Temple and Schur bounds for Fe₄ as a sulfide-bridged chain

Sites 1, 4 are Fe³⁺ (s = 5/2); sites 2, 3 are Fe²⁺ (s = 2). H = Σ J Sᵢ·Sⱼ over 3 bonds (model values, cm⁻¹):
J = 230 on 1–2
J = 180 on 3–4
J = 50 on 2–3
Bound E(S), the lowest energy of total spin S, and find the ground state's spin.

Bounds are rounded outwards (lower ones down, upper ones up), and the squared elements w and the terms of Schur's sum are rounded up. Errors and differences come from the printed numbers.

With S(…) summing spins, H is H₀ = 230 S₁·S₂ + 180 S₃·S₄ plus V = 50 S₂·S₃. If S(1,2) and S(3,4) have spins a and b, H₀ has Kambe's levels ε = 115 a(a+1) + 90 b(b+1) − 3023.75. Also 50 S₂·S₃ ≥ −50×2×(2 + 1) = −300.

By Weyl, a sector's nth level is at least its nth ε − 300; ρ is this bound for n = 2. Its first Kambe state has ⟨H⟩ = η ≥ E, where each bond of V adds J × projection factors × the dot product of the groups it joins. V's squared elements w to other states follow from 6j symbols, and only nonzero ones are listed. Temple gives E ≥ η − Σw/(ρ − η) if η < ρ. The Schur complement gives E ≥ L if L < ρ and Σ w/(ε − 300 − L) ≤ η − L.

S = 0, 5 multiplets: (a, b) = (1/2, 1/2) at ε = −2870, (3/2, 3/2) at −2255, (5/2, 5/2) at −1230, (7/2, 7/2) at 205, …
  η = −2870 + 50×(−4/3)×(−4/3)×(−3/4) = −8810/3, between −2936.67 and −2936.66, and ρ = −2555.
  To (3/2, 3/2) at −2255: w = 50²×98/9 < 27223
  Temple: E ≥ −2936.67 − 27223/381.66 ≥ −3008.0.
  Schur: L = −2998.2 works, as 27223/443.2 ≤ 61.43 ≤ 61.53.

S = 1, 13 multiplets: (a, b) = (1/2, 1/2) at ε = −2870, (1/2, 3/2) at −2600, (3/2, 1/2) at −2525, (3/2, 3/2) at −2255, …
  η = −2870 + 50×(−4/3)×(−4/3)×(1/4) = −25630/9, between −2847.78 and −2847.77, and ρ = −2900.
  To (1/2, 3/2) at −2600: w = 50²×224/81 < 6914
  To (3/2, 1/2) at −2525: w = 50²×224/81 < 6914
  To (3/2, 3/2) at −2255: w = 50²×490/81 < 15124
  Temple fails, as η ≥ ρ.
  Schur: L = −2995.3 works, as 6914/95.3 + 6914/170.3 + 15124/440.3 ≤ 72.55 + 40.6 + 34.35 = 147.5 ≤ 147.52.

S = 2, 18 multiplets: (a, b) = (1/2, 3/2) at ε = −2600, (3/2, 1/2) at −2525, (3/2, 3/2) at −2255, (1/2, 5/2) at −2150, …
  η = −2600 + 50×(−4/3)×(2/15)×(3/4) = −7820/3, between −2606.67 and −2606.66, and ρ = −2825.
  To (3/2, 1/2) at −2525: w = 50²×49/9 < 13612
  To (3/2, 3/2) at −2255: w = 50²×28/225 < 311.2
  To (1/2, 5/2) at −2150: w = 50²×64/25 = 6400
  To (3/2, 5/2) at −1805: w = 50²×98/25 = 9800
  Temple fails, as η ≥ ρ.
  Schur: L = −2880.5 works, as 13612/55.5 + 311.2/325.5 + 6400/430.5 + 9800/775.5 ≤ 245.27 + 0.96 + 14.87 + 12.64 = 273.74 ≤ 273.83.

Diagonalization certifies −2975.324 ≤ E(0) ≤ −2975.323. Errors from that upper end, relative to η − E ≈ −2936.66 + 2975.323 = 38.663, with Schur and Ritz keeping the lowest Kambe states exactly:
  Weyl: ≥ −3170 (504%)
  Temple: ≥ −3008.0 (85%)
  1 state: ≥ −2998.2 (59%), ≤ −2936.66 (100%)
  2 states: ≥ −2975.44 (0.30%), ≤ −2974.66 (1.7%)
  3 states: ≥ −2975.324 (<0.01%), ≤ −2975.321 (<0.01%)
Second-order perturbation theory, −2936.66 − 27223/615 ≈ −2980.9, is too low by 14% of η − E.

For other spins Weyl gives E(3) ≥ −2555 from (3/2, 3/2), E(4) ≥ −2105 from (3/2, 5/2), E(5) ≥ −1530 from (5/2, 5/2), and no less for the rest. That leaves S = 0 and 1 open. With every sector diagonalized, E(0) ≤ −2975.323 and any other spin has E ≥ −2918.8, so 0 is lowest, by at least 56.523 cm⁻¹.